Two unequal rooms joined by two doors

The hard box 0 < x < 25, 0 < y < 11 has a thin hard wall at x = 14, open for 0 < y < 2 and 4 < y < 11. Bound the lowest levels of the continuum −∇².

Bounds, including those on the lowest level's shift, are rounded outwards (lower ones down, upper ones up). Gaps, percentages and the shift come from the printed numbers.

Without the wall, the first levels are 746π²/75625 = 0.09736 and 1109π²/75625 = 0.1447. With the doors shut, the first is 317π²/23716 = 0.131922. At energy E, the mode sin qy with q = mπ/11 has κ = √(q² − E), and with unit value at the wall and zero at both ends, its slope drops there by D = κ(coth 14κ + coth 11κ).

Weinstein's method lowers the levels by relaxing ψ = 0 on the wall to the single condition ∫gψ dy = 0. Take g = 1 on (2, 2.25), 1 on (2.25, 3.75) and 4 on (3.75, 4), so that G = ∫g sin qy dy = [cos(2q) + 3 cos(15q/4) − 4 cos(4q)]/q. At E = 0.117:

m | κ | D | G | G²/D ≤
1 | 0.18824i | −0.4423 | 2.162 | −10.56
2 | 0.4575 | 0.9150 | 2.474 | 6.69
3 | 0.7856 | 1.571 | 0.821 | 0.43
4 | 1.090 | 2.180 | −1.166 | 0.63
5 | 1.3864 | 2.773 | −1.769 | 1.13
6 | 1.679 | 3.358 | −0.791 | 0.19
7 | 1.9697 | 3.939 | 0.482 | 0.06
8 | 2.259 | 4.518 | 0.758 | 0.13
9 | 2.5475 | 5.095 | 0.040 | 0.01
10 | 2.8354 | 5.671 | −0.583 | 0.06

The later terms add at most 0.92, for a total of at most −0.31. A negative total means that the constraint removes the one level below E, so λ₁ ≥ 0.117. From above, let ψ solve −∇²ψ = Eψ in each room. Across the doors it is piecewise linear, with 0 at the ends and 1 at 1, 1 at 1.5, 4 at 4.5 and 6 at 7.5. Its transform is F = [sin(q) + 2 sin(3q/2) − 2 sin(2q) − 8 sin(4q) + 22/3 sin(9q/2) + 50/21 sin(15q/2)]/q². At E = 0.119:

m | κ | D | F | F²D ≤
1 | 0.193476i | −0.53924 | 21.9880 | −260.7
2 | 0.4553 | 0.9106 | −12.303 | 137.9
3 | 0.7843 | 1.569 | −2.063 | 6.7
4 | 1.089 | 2.178 | 3.391 | 25.1
5 | 1.3857 | 2.771 | 2.547 | 18.0
6 | 1.6785 | 3.357 | 2.125 | 15.2
7 | 1.969 | 3.938 | −0.152 | 0.1
8 | 2.2586 | 4.517 | −1.529 | 10.6
9 | 2.547 | 5.094 | 0.290 | 0.5
10 | 2.835 | 5.670 | 1.247 | 8.9

The later terms add at most 33.5, for a total of at most −4.2. This has the sign of ∫|∇ψ|² − Eψ², so λ₁ ≤ 0.119. With several functions of each kind the sums become matrices, whose negative eigenvalues count the levels. The first row below starts afresh, with a constant g on each piece of wall and a single hat function in each door, and later rows subdivide these, most finely near the wall's tips.

functions g, ψ | λ₁ | λ₂ | λ₃ | λ₄ | λ₁'s gap/shift | time
1, 2 | 0.1159 to 0.1222 | 0.1487 to 0.1517 | 0.2383 to 0.2474 | 0.3358 to 0.3398 | 44% | 0.2 s
6, 6 | 0.1173 to 0.1186 | 0.1492 to 0.1498 | 0.2405 to 0.2425 | 0.3369 to 0.3388 | 9.1% | 0.2 s
10, 13 | 0.11755 to 0.11776 | 0.1493 to 0.1495 | 0.2407 to 0.2411 | 0.3370 to 0.3373 | 1.5% | 0.2 s
20, 28 | 0.117611 to 0.117634 | 0.1493 to 0.1494 | 0.2408 to 0.2409 | 0.3370 to 0.3371 | 0.16% | 0.3 s

The shift of λ₁ from the shut room is 0.01428 to 0.01432, and the table divides by the first. That is 41% of what removing the wall would give, with 82% of it open.